An electron outside a charged metal sphere

The sphere has radius a = 60 and charge 1, and the electron has ℓ = 8. At height z, with the centrifugal term included, v = 0.25/z − 0.25/(z + 120) − 66/(z + 60)² + 1/(z + 60). In atomic units H = −½ d²/dz² + V on the continuum z > 0, with a hard wall at 0 and V = −v. Enclose E, the second level.

Bounds are rounded outwards (lower ones down, upper ones up). Gaps come from the printed numbers.

Near 0, v ≈ 0.25/z − 0.00375, and far out v ≈ 1/(z + 60) − 36/(z + 60)² + 108000/(z + 60)⁴.

Some values, each from the unrounded v:
z | z·v | V
0.8 | 0.247 | −0.309
3 | 0.242 | −0.0805
7 | 0.238 | −0.0340
10 | 0.239 | −0.0239
20 | 0.258 | −0.0129
30 | 0.289 | −0.00963
40 | 0.324 | −0.00809
70 | 0.423 | −0.00604
100 | 0.504 | −0.00504

Temple's E ≥ ⟨H⟩ − variance/(ρ − ⟨H⟩) needs a floor ρ under all but two levels. Counting nodes in a staircase below V gives ρ = −0.00564.

Lehmann's and Ritz's bounds from z (1 + (α − 0.25)z)exp(−αz), with a geometric sequence of α chosen afresh in each row. The moments (uncertified) are Ritz's, and the variance is that of the mixture with the highest Temple bound. Gaps are relative to the binding at the best upper bound.
functions | first α | ratio | ⟨z⟩ | ⟨v⟩ | variance | lower | upper | gap/binding | seconds, given the α
2 | 0.11 | 2 | 26.5 | 0.0148 | 4.4e-8 | −0.008530 | −0.008514 | 0.0019 | 0.02
3 | 0.11 | 1.2 | 27.6 | 0.0142 | 4.2e-9 | −0.0085255 | −0.0085241 | 1.6e-4 | 0.02
4 | 0.1 | 1.3 | 27.6 | 0.0142 | 3.3e-10 | −0.008524327 | −0.008524267 | 7.0e-6 | 0.02
6 | 0.09 | 1.2 | 27.6 | 0.0142 | 1.4e-12 | −0.00852431229 | −0.00852431200 | 3.4e-8 | 0.03

So −0.00852431229 ≤ E ≤ −0.00852431200. Half of the variance comes from z < 30 with two functions, and from z < 81 with 6. The state is bound by about 232 meV, 1.5 nm above the wall on average.

Some low levels:
level | lower | upper
1 | −0.0292052 | −0.0292051
2 | −0.0085244 | −0.0085243
3 | −0.0055040 | −0.0055039
4 | −0.0042397 | −0.0042395